An off-centre donor in a parabolic well

The confinement has ω_z = 0.1. In effective atomic units and without spin, H = ½p² + 0.005(z − 4)² − 1/r. Enclose E, the lowest level with L_z = m = 2, in the 3D continuum.

Bounds, including intermediate ones, are rounded outwards (lower ones down, upper ones up), and each ε up to which W ≥ 0 is proved is rounded down. Gaps and percentages come from the printed numbers.

Expanded, H = H₀ − 1/r with H₀ = ½p² + 0.005z² − 0.04z + 0.08. Its spectrum in the sector starts at E₀ = 0.5·0.1 = 0.05.

Dropping the harmonic terms leaves the Coulomb level n = 3, so E ≥ −1/18. Giving 0.435p² to the attraction puts its level n = 3 at −(1/18)/0.87. Then H₀ − 0.435p² starts at 0.05·√0.13 ≥ 0.01802. Together, E ≥ −0.04584. From above, the trial function r² e^(−λr) with nℓ = 3d has ⟨H⟩ = 0.5λ² − (1/3)λ + 0.08 + 0.01/λ², and λ = 0.5 gives E ≤ 0.07834.

To prove E ≥ ε, show that H − ε has no negative eigenvalue. For a share t of the kinetic energy, write H − ε = [t(p² + λ²)/2 − 1/r] + W. The bracket is diagonal in the Sturmians, which are Coulomb functions with the common exponent λ and ⟨1/r⟩ = 1. Its entries are tλn − 1, with n = radial nodes + ℓ + 1, so only the first few are negative. If W ≥ 0, then W ≥ WP(PWP)⁻¹PW for any projector P (Aronszajn), and with P on a few Sturmians that leaves a finite matrix. For one function φ, with w = ⟨s, Wφ⟩ on each Sturmian s, the determinant changes sign, so that one negative eigenvalue is lifted, if ⟨φ, Wφ⟩ + Σw²/(tλn − 1) < 0. Sturmians left out of a table have w = 0.

Take t = 0.88, λ = 0.35 and ε = −0.037. Then H₀ − 0.44p² starts at 0.05·√0.12 ≥ 0.017320. That is at least ε + tλ²/2 = 0.0169, so W ≥ 0. For the single Sturmian φ with nℓ = 3d,
  Wφ = [0.126/r + 0.05575 + 0.005z² − 0.04z]φ.
The table has each operator's element between s and φ at λ = 1. By scaling, w is their sum with the weights 0.05575/0.35 ≈ 0.15929, 0.005/0.35³ ≈ 0.11662 and −0.04/0.35² ≈ −0.32653, plus 0.126 for s = φ.
s (nℓ) | overlap | z² | z | w | tλn − 1 | w²/(tλn − 1)
3d | 3 | 6 | 0 | 1.304 | −0.076 | −22.37
4d | −√6/2 | −3√6 | 0 | −1.052 | 0.232 | 4.770
4f | 0 | 0 | 2√6 | −1.600 | 0.232 | 11.03
5d | 0 | 6√21/7 | 0 | 0.4581 | 0.54 | 0.3886
5f | 0 | 0 | −√3 | 0.5656 | 0.54 | 0.5924
5g | 0 | 30√7/7 | 0 | 1.322 | 0.54 | 3.236
6d | 0 | −3√14/14 | 0 | −0.09350 | 0.848 | 0.010
6g | 0 | −3√70/7 | 0 | −0.4182 | 0.848 | 0.2062
The last column and ⟨φ, Wφ⟩ = 1.304 add up to −0.83 < 0. That lifts the bracket's only negative entry, so E ≥ −0.037.

A mixture φ = Σ c·s does better, at t = 0.75, λ = 0.35 and ε = −0.025. Then H₀ − 0.375p² starts at 0.05·√0.25 ≥ 0.025000. That covers ε + tλ²/2 = 0.0209375. With ⟨X⟩ for ⟨s, Xφ⟩ at λ = 0.35,
  w = ⟨s, Wφ⟩ = 0.0875·n·c + 0.04375⟨1⟩ + 0.005⟨z²⟩ − 0.04⟨z⟩.
s (nℓ) | c | ⟨1⟩ | ⟨z²⟩ | ⟨z⟩ | w | tλn − 1 | w²/(tλn − 1)
3d | 20 | 157.43 | 2113.3 | 251.66 | 12.638 | −0.2125 | −751.62
4d | 4 | −24.2711 | −1748.56 | −204.322 | −0.23178 | 0.05 | 1.07
4f | 7 | 71.919 | 3413.7 | 603.92 | −1.4918 | 0.05 | 44.509
5d | 0 | −21.381 | 37.019 | −1.8606 | −0.67590 | 0.3125 | 1.46
5f | 2 | 0.287157 | −1696.53 | −5.71339 | −7.3666 | 0.3125 | 173.65
5g | 0 | 0 | 3129.952 | 368.7167 | 0.90109 | 0.3125 | 2.5983
6d | 0 | 0 | 542.1235 | 68.39923 | −0.025352 | 0.575 | 0.00112
6f | 0 | −12.122 | −1014.4 | −97.959 | −1.6840 | 0.575 | 4.9319
6g | 0 | 0 | 512.483 | 69.2968 | −0.20946 | 0.575 | 0.0763
6h | 0 | 0 | 2168.2 | 0 | 10.841 | 0.575 | 204.40
7d | 0 | 0 | −183.22668 | −22.673145 | −0.0092076 | 0.8375 | 1.01e-4
7f | 0 | 0 | 1178.86 | 0 | 5.8943 | 0.8375 | 41.484
7g | 0 | 0 | −640.566 | −79.2660 | −0.032190 | 0.8375 | 0.00124
7h | 0 | 0 | 1034.83 | 0 | 5.1742 | 0.8375 | 31.967
8f | 0 | 0 | −299.60 | 0 | −1.4980 | 1.1 | 2.04
8h | 0 | 0 | −651.39 | 0 | −3.2570 | 1.1 | 9.6437
Here Σ cw = 226.7 and the last column sums to −233.8. Their total is negative, so E ≥ −0.025.

Now P takes all Sturmians with n ≤ N. The upper bound is Rayleigh–Ritz's in the same shells, with its own λ, and both are checked in interval arithmetic.
N | functions | λ | t | lower | upper | gap/binding | seconds, given λ
3 | 1 | 0.35 | 0.88 | −0.037 | 0.079 | 1.9 | 0.03
4 | 3 | 0.55 | 0.42 | −0.027 | 0.008 | 0.59 | 0.03
5 | 6 | 0.45 | 0.53 | −0.021 | 0.004 | 0.42 | 0.03
7 | 15 | 0.45 | 0.49 | −0.0156 | −0.0060 | 0.16 | 0.02
9 | 28 | 0.5 | 0.4 | −0.0123 | −0.0084 | 0.066 | 0.03
12 | 55 | 0.6 | 0.29 | −0.01019 | −0.00929 | 0.015 | 0.03
16 | 105 | 0.8 | 0.17 | −0.00963 | −0.009486 | 0.0024 | 0.06
22 | 210 | 0.8 | 0.17 | −0.0095131 | −0.00950820 | 8.2e-5 | 0.1
30 | 406 | 1 | 0.11 | −0.009508981 | −0.0095089129 | 1.1e-6 | 0.3
38 | 666 | 1 | 0.11 | −0.0095089205 | −0.0095089191 | 2.4e-8 | 1
The binding energy obeys 0.0595089191 ≤ E₀ − E ≤ 0.0595089205, and relative gaps use its lower end. The earlier lower bounds fall short of the best upper one by 77% (free atom), 61% (shared kinetic energy), 46% (one-function projection) and 26% (mixture). For a host like InP (mass 0.08, permittivity 12.5) the energy unit is 13.9 meV, so this level lies about 0.827 meV below E₀.

Perturbation theory from −1/18 adds 0.17 at first order, and −0.1940 (ℓ = 2), −1.1016 (ℓ = 3) and −729/1750 (ℓ = 4) at second order. Its total, −1.60, is below the best lower bound by 2670% of the binding energy.

Keeping only the lowest angular momenta, at N = 22 and the same λ, with t searched afresh:
max ℓ | its weight in ψ at N = 38 (uncertified) | lower | upper
2 | 0.6132 | −0.065 | 0.076
3 | 0.2944 | −0.041 | 0.005
4 | 0.0126 | −0.030 | 0.003
5 | 0.0593 | −0.023 | −0.0045
6 | 0.0046 | −0.0165 | −0.0065

At N = 22 and λ = 0.8, a small t leaves more Sturmians with tλn < 1, and a large t makes W ≥ 0 fail sooner:
t | 1/(tλ) | W ≥ 0 is proved up to ε = | lower
0.02 | 62.5 | 0.04309 | none found
0.04 | 31.3 | 0.03618 | none found
0.09 | 13.9 | 0.01889 | −0.009532
0.17 | 7.35 | −0.00885 | −0.0095131
0.34 | 3.68 | −0.06818 | −0.0682

The best Ritz function's moments (uncertified), with the first trial's in brackets, are ⟨1/r⟩ ≈ 0.104 (0.167), ⟨x² + y²⟩ ≈ 116 (48.0), ⟨z²⟩ ≈ 17.6 (8.00) and ⟨z⟩ ≈ 3.57 (0).

Other levels, bounded the same way:
sector | level | lower | upper | level − E ≥ | ≤
m = 0 | 1 | −0.418371 | −0.418362 | −0.408863 | −0.408853
m = 1 | 1 | −0.065343 | −0.065342 | −0.055835 | −0.055833

The sector's lowest level of H + gz is concave in g, and its slope is the mean ⟨z⟩. So the chords between lower bounds at ±g and E ≤ −0.0095089191 enclose that mean.
g | lower at g | lower at −g | mean ≥ | ≤
0.01 | 0.0212192963 | −0.0502333463 | 3.07 | 4.08
0.001 | −0.0059938182 | −0.0131241825 | 3.51 | 3.62
0.0001 | −0.0091529106 | −0.0098659320 | 3.560 | 3.571